Choosing N-representability conditions beyond P, Q and G: 6 electrons in 6 orbitals of the molecule N=C(F)C=O with its N–C2 bond stretched to 3.10 Å

The molecule C₂H₂FNO (SMILES N=C(F)C=O, with its heavy atoms numbered from the left), with its N–C2 bond stretched from 1.24 to 3.10 Å. It lies in the xy plane. Bond lengths in Å: C2–C4 1.50. We keep 6 electrons in 6 localized RHF/6-31G orbitals, and freeze the other 32. Filled in the mean field: 1 = σ(C2–C4), 2 = pz(F), 3 = sp(C2). Empty: 4 = pz(C2), 5 = p(N), 6 = σ*(C2–C4).

H = Σ h_pq E_pq + ½ Σ (pq|rs)(E_pq E_rs − δ_qr E_ps), where E_pq = a_p†a_q + b_p†b_q, and a and b annihilate up and down electrons. Our bounds are for this finite model, defined by these rounded integrals, with h_pq = h_qp, (pq|rs) = (qp|rs) = (rs|pq) and all others zero. Repulsion integrals under 3 were replaced by their mean field. All energies are in millihartree.
h11 = −3066, h22 = −2770, h33 = −2667, h44 = −2596, h55 = −889, h66 = −2039, h13 = −136, h15 = −19, h16 = −298, h24 = −45, h35 = 127, h36 = −24, h56 = −3
(11|11) = 723, (11|22) = 303, (11|33) = 429, (11|44) = 489, (11|55) = 152, (11|66) = 643, (22|22) = 826, (22|33) = 320, (22|44) = 405, (22|55) = 137, (22|66) = 311, (33|33) = 675, (33|44) = 544, (33|55) = 212, (33|66) = 439, (44|44) = 594, (44|55) = 172, (44|66) = 480, (55|55) = 725, (55|66) = 153, (66|66) = 622
(12|12) = 3, (13|13) = 16, (14|14) = 36, (16|16) = 154, (23|23) = 5, (24|24) = 65, (26|26) = 3, (34|34) = 77, (35|35) = 7, (36|36) = 29, (46|46) = 31
(11|13) = 4, (11|15) = 11, (11|24) = 49, (11|35) = −26, (11|36) = 47, (22|13) = −6, (22|15) = 4, (22|16) = 53, (22|24) = −144, (22|35) = −17, (22|36) = −14, (22|56) = 4, (33|13) = 16, (33|16) = 103, (33|24) = 59, (33|35) = −42, (33|36) = −23, (33|56) = 4, (44|13) = 20, (44|15) = 5, (44|16) = 113, (44|24) = 48, (44|35) = −35, (44|36) = 4, (44|56) = 4, (55|15) = −9, (55|16) = 14, (55|24) = 10, (55|35) = 33, (55|36) = −8, (55|56) = 3, (66|15) = 9, (66|16) = −4, (66|24) = 44, (66|35) = −27, (66|36) = 34
(12|14) = 9, (12|34) = 8, (12|46) = 8, (13|16) = 19, (13|24) = 6, (13|36) = 13, (14|23) = 7, (14|26) = 7, (14|34) = 31, (14|46) = 31, (16|24) = 16, (16|35) = −9, (16|36) = −15, (16|56) = 4, (23|34) = 18, (23|46) = 5, (24|35) = −5, (24|36) = 3, (26|34) = 5, (26|46) = 7, (34|45) = −7, (34|46) = 24, (36|56) = −3

How cheaply can we bound the energy E of the lowest singlet to within 0.1? The variational 2-RDM (two-electron reduced density matrix) lower bound, or bootstrap, is a semidefinite program. Its unknowns are the one- and two-body moments (expectation values), and it minimizes ⟨H⟩ under conditions that the true state meets. The moments that it finds, the minimizer, need not be those of any state. They can be taken real, and averaged over spin rotations and the changes of orbitals' signs that leave H unchanged. We start with the sum rules ⟨N⟩ = 6, ⟨E_pq N⟩ = 6⟨E_pq⟩ and ⟨S²⟩ = 0, and with ⟨O†O⟩ ≥ 0 for every O that removes two electrons (the P condition), adds two (Q) or moves one (G). At each step we try further conditions, going on to larger ones, up to a limit, if none gains much. We shortlist them by their results, and from that list keep the cheapest that meets the target, or else the cheapest that gains at least three quarters as much as the best.

For orbital 1, say, α1 = a1†a1, β1 = b1†b1, α1′ = 1 − α1, n1 = E11, m1 = 2 − n1, S1 is its spin, and z1, s1 and d1 project on zero, single and double occupation. A configuration lists the number of electrons in each orbital. The upper bound comes from a trial state, here the lowest singlet eigenvector, at −10651.466. Its main configurations, with their weights rounded down, are 222000 96.9%, 220200 2.0%, 022002 0.58%, 202200 0.19%, 121002 0.05%, 022200 0.03%. Numbers are computed in floating point unless they are called proved. Proved bounds are rounded outwards. Unproved energies and gains can be off by 1 in their last digit, as we round them so that they add up. Working uses the printed numbers, an expectation value given without working uses the unrounded moments, and a 0 may be a small number rounded.

Step 1. P, Q and G give −10653.567, which leaves a gap of 2.101. We show a few of the moments, rounded, in units of 10⁻⁴. We mostly pick ones that differ a lot from the trial state's, or that a test below depends on.
moment | meaning | trial state | minimizer
m1m3 | holes in σ(C2–C4) times holes in sp(C2) | 16 | 159
m1n4 | holes in σ(C2–C4) times electrons in pz(C2) | 32 | 177
m1n6 | holes in σ(C2–C4) times electrons in σ*(C2–C4) | 256 | 318
m3n6 | holes in sp(C2) times electrons in σ*(C2–C4) | 30 | 155
n4n6 | electrons in pz(C2) times electrons in σ*(C2–C4) | 11 | 156
E61² | a pair from σ(C2–C4) to σ*(C2–C4) | −1546 | −1675
E41E43 | electrons from σ(C2–C4) to pz(C2) and from sp(C2) to pz(C2) | −270 | −402
Against the trial state, the minimizer changes the terms of H that move no electrons by +2.96. Among the others, it saves most on moving a pair from σ(C2–C4) to σ*(C2–C4) (−1.99), then two electrons from σ(C2–C4) and sp(C2) to pz(C2) (−0.82), then a pair from σ(C2–C4) to pz(C2) (−0.69).
With K = n4 + n5 + n6 electrons excited, ⟨K(K − 1)⟩/⟨K⟩ would be 1 for double excitations alone. It is 1.02 in the trial state and 1.52 in the minimizer, whose excitations come in larger bunches.

Erdahl's T1 condition is ⟨O†O + OO†⟩ ≥ 0 for any sum O of products of three annihilators. The three-body terms cancel. T2 is like T1, but for products of a creator followed by two annihilators. The negative eigenvalues of the whole T1 matrix, over spin orbitals, add up to −359 in those units, with most weight on products of the orbitals 146 (21%), 136 (8%), 334 (7%) and 116 (7%). Those of T2 add up to −1946, led by 3†16 (8%), 4†16 (6%), 1†34 (4%) and 2†16 (4%).

To find the numbered tests, we scan thousands of simple inequalities at the minimizer, and pick a few that it breaks, favouring short ones with a large estimated gain. For contrast, we sometimes add one that it meets.

(1) This tests the amplitude for moving a pair from σ(C2–C4) to sp(C2) with the T2 operators u = b3†a1a6, v = b1†a3a6 and w = b3†a1a3, writing (u,v) for ⟨u†v + vu†⟩.
(u,u) = ⟨α1β3′α6 + α1′β3α6′⟩ = ⟨α1′ − α1′β3′ − α1′α6 + β3′α6⟩ = 80 − 41 − 80 + 38 = −3, which is already impossible
(v,v) = ⟨β1′α3α6 + β1α3′α6′⟩ = ⟨α3′ − β1′α3′ + β1′α6 − α3′α6⟩ = 227 − 41 + 80 − 39 = 227
(w,w) = ⟨α1α3β3′ + α1′α3′β3⟩ = ⟨β3′ + α1′α3′ − α1′β3′ − α3′β3′⟩ = 227 + 38 − 41 − 208 = 16
(u,v) = ⟨−a3†b3†b1a1⟩ = −58
(u,w) = ⟨−a6†a3α1′ + a6†a3β3′⟩ = −2 + (−10) = −12
(v,w) = ⟨a6†b3†b1a1⟩ = 4
For O = 4u + v + w, (O,O) = 16(−3) + 227 + 16 + 8(−58) + 8(−12) + 2(4) = −357, which is impossible. The trial state gives 62. Mixing in 357/419 ≈ 85% of the trial state would repair it, so alone it can close at most that much of the gap.

(2) X = β4 + β6 − α1′ takes integer values, so X(X − 1) ≥ 0.
⟨½X(X − 1)⟩ = ⟨α1′ − α1′β4 − α1′β6 + β4β6⟩ = 80 − 45 − 80 + 39 = −6, which is impossible. The trial state gives 1.

(3) An orbital that is empty or doubly occupied acts as a spin ½ (Anderson's pseudospin), which adding a pair flips. W = ¼[(n1 − 1)(n3 − 1) + (E13² + E31²)] is a product of the pseudospins of σ(C2–C4) and sp(C2). It is ¼ or −¾ if neither is singly occupied, and otherwise 0. So W ≤ ¼(1 − s3).
⟨¼(1 − s3) − W⟩ = ⟨¼ m1 + ½ z3 − ¼ m1m3 − ½ E31²⟩ = ¼(161) + ½(208) − ¼(159) − ½(115) = 47, so it holds. The trial state gives 96.

Braces limit O to some orbitals. Three sets in braces give the orbitals for each of O's three factors. Doublet or quartet limits O to that spin. We can ask that a few orbitals have a positive reduced density matrix, with only the electron numbers and spins that the other orbitals can complete. Its higher moments are new unknowns, shared with any other condition on those orbitals.
A condition's cost is its number of Lagrange multipliers: one for an equation or inequality, and r(r + 1)/2 for each spin block with r rows, which makes 2034 for P, Q and G. Its least eigenvalue is that of its matrix at the current minimizer, in the moments' units, with a row for each distinct product of operators. Its gain is the rise in the bound when we add it and solve again. A density matrix has a row for each allowed state. Higher moments are chosen to make the least eigenvalue as large as possible, even where kept conditions share them.
To search for good orbitals for a type of condition, we estimate the gains of many choices, solve with up to three of the most promising, and list the best. Other candidates may just take the orbitals of a numbered test. In all we solve with 16 conditions, and list 9.
condition | cost | least eigenvalue | gain
(1) alone | 1 | – | 0.472
(2) for every choice of orbitals | 60 | – | 0.100
density matrix of {1,3,6} | 105 | −2.3 | 1.391
density matrix of {1,4,6} | 105 | −1.7 | 1.204
T2 on {1,3}†{1,3}{3,6} | 126 | −21 | 0.712
T1 on {1,6}{1,3,4}{1,3,4} | 130 | −18 | 1.103
T1 on {1,3,4,6} | 220 | −18 | 1.222
doublet T2 on {1,2,3,4}†{1,4}{1,6} | 406 | −18 | 0.529
doublet T1 on {3,6}{1,4,6}{1,2,3,4} | 435 | −21 | 1.262
We keep the density matrix of {1,3,6}, and the gap falls to 0.710.

Step 2. The unit is now 10⁻⁵.
moment | meaning | trial state | minimizer
d6 | σ*(C2–C4) doubly occupied | 683 | 722
m1m2 | holes in σ(C2–C4) times holes in pz(F) | 39 | 327
m1n4 | holes in σ(C2–C4) times electrons in pz(C2) | 320 | 710
m1n6 | holes in σ(C2–C4) times electrons in σ*(C2–C4) | 2564 | 2698
E61² | a pair from σ(C2–C4) to σ*(C2–C4) | −15457 | −15727
⟨K(K − 1)⟩/⟨K⟩ is 1.18, against 1.02 in the trial state.

The negative eigenvalues of T1 add up to −1825, led by 146 (24%), 235 (11%), 136 (11%) and 245 (6%). Those of T2 add up to −8757, led by 1†14 (4%), 2†16 (3%), 6†46 (3%) and 2†13 (3%).

(4) X = β4 + α6 − α1′ takes integer values, so X(X − 1) ≥ 0.
⟨½X(X − 1)⟩ = ⟨α1′ − α1′β4 − α1′α6 + β4α6⟩ = 733 − 186 − 681 + 98 = −36, which is impossible. The trial state gives 9.8.

(5) This tests the amplitude for moving two electrons from σ(C2–C4) and pz(C2) to pz(F) and σ*(C2–C4) with the T2 operators u = b6†a1a6, v = b1†a1a6 and w = b4†a2a6.
(u,u) = ⟨α1α6β6′ + α1′α6′β6⟩ = ⟨α6 − α1′α6 + α1′β6 − α6β6⟩ = 740 − 681 + 668 − 722 = 5
(v,v) = ⟨α1β1′α6 + α1′β1α6′⟩ = ⟨α1′ − α1′β1′ − α1′α6 + β1′α6⟩ = 733 − 675 − 681 + 668 = 45
(w,w) = ⟨α2β4′α6 + α2′β4α6′⟩ = ⟨α6 + α2′β4 − α2′α6 − β4α6⟩ = 740 + 238 − 52 − 98 = 828
(u,v) = ⟨b6†b1α1′ − b6†b1α6⟩ = 11 − 23 = −12
(u,w) = ⟨−a2†b6†b4a1⟩ = 154
(v,w) = ⟨−a1†b4†b1a2⟩ = 6
For O = 8u + 2v − w, (O,O) = 64(5) + 4(45) + 828 + 32(−12) − 16(154) − 4(6) = −1544, which is impossible. The trial state gives 568. So alone it can close at most 1544/2112 ≈ 73% of the gap.

We solve with 15 conditions, and list 9.
condition | cost | least eigenvalue | gain
(5) alone | 1 | – | 0.098
T1 on {6}{1,6}{2,4} | 24 | −79 | 0.125
T1 on {1,4,6} | 37 | −52 | 0.053
(4) for every choice of orbitals | 60 | – | 0.044
T2 on {1,4,6}†{6}{1,2} | 99 | −25 | 0.099
density matrix of {1,4,6} | 105 | −3.4 | 0.153
doublet T2 on {2,4}†{1,6}{2,4} | 136 | −71 | 0.067
doublet T1 on {2,6}{1,3,4,6}{1,3,4,6} | 406 | −117 | 0.299
doublet T1 on {3,6}{1,4,6}{1,2,3,4} | 435 | −120 | 0.249
We keep doublet T1 on {2,6}{1,3,4,6}{1,3,4,6}, and the gap falls to 0.411.

Step 3.
moment | meaning | trial state | minimizer
d6 | σ*(C2–C4) doubly occupied | 683 | 703
m2n6 | holes in pz(F) times electrons in σ*(C2–C4) | 45 | 232
n4n6 | electrons in pz(C2) times electrons in σ*(C2–C4) | 106 | 387
S4·S6 | spin correlation of pz(C2) and σ*(C2–C4) | −21 | −38
E42² | a pair from pz(F) to pz(C2) | −8661 | −9005

The negative eigenvalues of T1 add up to −588, led by 136 (16%), 344 (12%), 126 (10%) and 345 (7%). Those of T2 add up to −3793, led by 4†16 (6%), 2†34 (4%), 2†13 (4%) and 6†46 (4%).

(6) This tests the amplitude for moving two electrons from sp(C2) and σ*(C2–C4) to pz(C2) with the T2 operators u = b6†a4a6, v = b1†a1a4, w = b3†a1a4 and x = b4†a3a6.
(u,u) = ⟨α4α6β6′ + α4′α6′β6⟩ = ⟨β6 + α4α6 − α4β6 − α6β6⟩ = 4
(v,v) = ⟨α1β1′α4 + α1′β1α4′⟩ = ⟨α1′ − α1′β1′ − α1′α4 + β1′α4⟩ = 77
(w,w) = ⟨α1β3′α4 + α1′β3α4′⟩ = ⟨α1′ − α1′β3′ − α1′α4 + β3′α4⟩ = 2619
(x,x) = ⟨α3β4′α6 + α3′β4α6′⟩ = ⟨α6 + α3′β4 − α3′α6 − β4α6⟩ = 2628
(u,v) = ⟨a1†b6†b1a6⟩ = 19
(u,w) = ⟨a6†b3†b6a1⟩ = −4
(u,x) = ⟨−a4†b4†b6a3⟩ = 192
(v,w) = ⟨b3†b1α1′ − b3†b1α4⟩ = 297
(v,x) = 0
(w,x) = 0
For O = 15u − 6v + w − x, (O,O) = 225(4) + 36(77) + 2619 + 2628 − 180(19) + 30(−4) − 30(192) − 12(297) + 12(0) − 2(0) = −3945, which is impossible. The trial state gives 1459.

(7) The spin of σ*(C2–C4) can't pair fully with σ(C2–C4) and pz(C2) at once. They have spin j ≤ 1, and its product with a spin ½ is at least −(j + 1)/2. So S6·(S1 + S4) ≥ −s6.
⟨s6 + S1·S6 + S4·S6⟩ = 59 + (−28) + (−38) = −7, which is impossible. The trial state gives 16.

T2′ extends T2 by letting each of its two squares add its own single annihilators, on any of the same orbitals, to O.
We solve with 27 conditions, and list 11.
condition | cost | least eigenvalue | gain
(6) with any coefficients | 10 | −16 | 0.066
T1 on {2,4,5} | 37 | −6.7 | 0.004
(7) for every choice of orbitals | 60 | – | 0.003
density matrix of {1,4,6} | 105 | −2.3 | 0.089
T1 on {1,2}{2,3}{4,6} | 126 | −6.2 | 0.024
doublet T2 on {1,4}†{1,3}{4,6} | 136 | −12 | 0.008
doublet T1 on {1,3}{1,2,4}{2,3,4,6} | 435 | −23 | 0.046
T2′ on {1,4,6} | 606 | −20 | 0.037
T2′ on {1,3,4,6}†{1,4}{4,6} | 744 | −26 | 0.094
T1 on {1,2,3,4,6} | 875 | −49 | 0.142
doublet T2 on {1,4,6}†{4,6}{1,2,3,4} | 1035 | −32 | 0.044
We keep T1 on {1,2,3,4,6}, and the gap falls to 0.269.

Step 4.
moment | meaning | trial state | minimizer
d6 | σ*(C2–C4) doubly occupied | 683 | 695
m1n4 | holes in σ(C2–C4) times electrons in pz(C2) | 320 | 541
n4n6 | electrons in pz(C2) times electrons in σ*(C2–C4) | 106 | 360
S4·S6 | spin correlation of pz(C2) and σ*(C2–C4) | −21 | −40
E42² | a pair from pz(F) to pz(C2) | −8661 | −8913
Against the trial state, the minimizer changes the terms of H that move no electrons by +0.606. Among the others, it saves most on moving a pair from pz(F) to pz(C2) (−0.164), then two electrons from σ(C2–C4) and sp(C2) to pz(C2) (−0.158), then two electrons from σ(C2–C4) and pz(F) to pz(C2) and σ*(C2–C4) (−0.133).

The negative eigenvalues of T1 add up to −197, led by 136 (12%), 245 (11%), 146 (11%) and 235 (8%). Those of T2 add up to −1951, led by 2†13 (5%), 2†24 (4%), 3†24 (4%) and 6†15 (3%).

(8) This tests the amplitude for moving two electrons from sp(C2) and σ*(C2–C4) to pz(C2) with the T2 operators u = b6†a4a6, v = b2†a2a4, w = b1†a1a4 and x = b4†a3a6.
(u,u) = ⟨α4α6β6′ + α4′α6′β6⟩ = ⟨β6 + α4α6 − α4β6 − α6β6⟩ = 7
(v,v) = ⟨α2β2′α4 + α2′β2α4′⟩ = ⟨α2′ − α2′β2′ − α2′α4 + β2′α4⟩ = 13
(w,w) = ⟨α1β1′α4 + α1′β1α4′⟩ = ⟨α1′ − α1′β1′ − α1′α4 + β1′α4⟩ = 78
(x,x) = ⟨α3β4′α6 + α3′β4α6′⟩ = ⟨α6 + α3′β4 − α3′α6 − β4α6⟩ = 2603
(u,v) = ⟨a2†b6†b2a6⟩ = −12
(u,w) = ⟨a1†b6†b1a6⟩ = 18
(u,x) = ⟨−a4†b4†b6a3⟩ = 122
(v,w) = ⟨−a1†b2†b1a2⟩ = −13
(v,x) = 0
(w,x) = 0
For O = 19u + 8v − 3w − x, (O,O) = 361(7) + 64(13) + 9(78) + 2603 + 304(−12) − 114(18) − 38(122) − 48(−13) − 16(0) + 6(0) = −3048, which is impossible. The trial state gives 2936. So alone it can close at most 3048/5984 ≈ 51% of the gap.

We solve with 16 conditions, and list 7.
condition | cost | least eigenvalue | gain
(8) alone | 1 | – | 0.009
(8) with any coefficients | 10 | −7.2 | 0.009
T1 on {1,3,5,6} | 220 | −11 | 0.005
density matrix of {1,3,4,6} | 860 | −0.84 | 0.130
doublet T2 on {1,2,3,6}†{1,6}{1,2,4} | 990 | −23 | 0.027
T1 on {2,5,6}{1,3,4,5}{1,3,4,5} | 1110 | −8.5 | 0.018
doublet T1 on {1,3,6}{1,2,3,6}{1,3,4,5,6} | 1128 | −11 | 0.011
We keep the density matrix of {1,3,4,6}, and the gap falls to 0.139.

Step 5.
moment | meaning | trial state | minimizer
m1m2 | holes in σ(C2–C4) times holes in pz(F) | 39 | 84
m2n6 | holes in pz(F) times electrons in σ*(C2–C4) | 45 | 99
n5n6 | electrons in p(N) times electrons in σ*(C2–C4) | 12 | 56
E42² | a pair from pz(F) to pz(C2) | −8661 | −8760
E41E62 | electrons from σ(C2–C4) to pz(C2) and from pz(F) to σ*(C2–C4) | −327 | −626

The negative eigenvalues of T1 add up to −206, led by 245 (13%), 136 (12%), 125 (9%) and 346 (8%). Those of T2 add up to −1252, led by 6†15 (6%), 3†24 (5%), 2†24 (4%) and 2†34 (3%).

We solve with 17 conditions, and list 8.
condition | cost | least eigenvalue | gain
density matrix of {1,2,3} | 105 | 0.18 | 0.000
doublet T2 on {2,4}†{2,4}{1,5,6} | 300 | −10 | 0.001
T1 on {2,4}{3,5}{1,3,6} | 308 | −7.2 | 0.009
T1 on {1,3,4,5,6} | 875 | −11 | 0.014
doublet T2 on {1,2,3,6}†{1,6}{1,2,4} | 990 | −6.6 | 0.003
doublet T1 on {3,5}{1,2,3,6}{1,2,4,5,6} | 1128 | −9.9 | 0.017
all of T1 | 2695 | −12 | 0.060
T2 on {1,2,3,6}†{1,2,3}{2,4,6} | 2874 | −6.6 | 0.015
We keep all of T1, and the gap falls to 0.079.

These five additions cost 4941, and meet the target. Leaving out each addition in turn would lose 0.000, 0.000, 0.000, 0.116 and 0.060. So T1 on {1,2,3,4,6}, the costliest that the target can spare, could now be dropped, which would save 875 and leave a gap of 0.079. For comparison, P, Q and G would leave 0.359 with all of T1 at a cost of 2695, or 0.005 with all of T2′ at a cost of 30201.

For the conditions that we kept, the Lagrange multipliers write H as a constant plus terms with nonnegative expectation values (a sum-of-squares certificate, too long to print). Rounding them and the trial state, checking in exact arithmetic and rounding the result outwards proves −10651.545 ≤ E ≤ −10651.465.
Evaluating the certificate in the trial state shows where the remaining gap is, rounded so as to add up: 0.005 in P, 0.003 in Q, 0.031 in G, 0.001 in the density matrix of {1,3,6}, 0.016 in the density matrix of {1,3,4,6} and 0.023 in all of T1. The other conditions have under 0.001 each.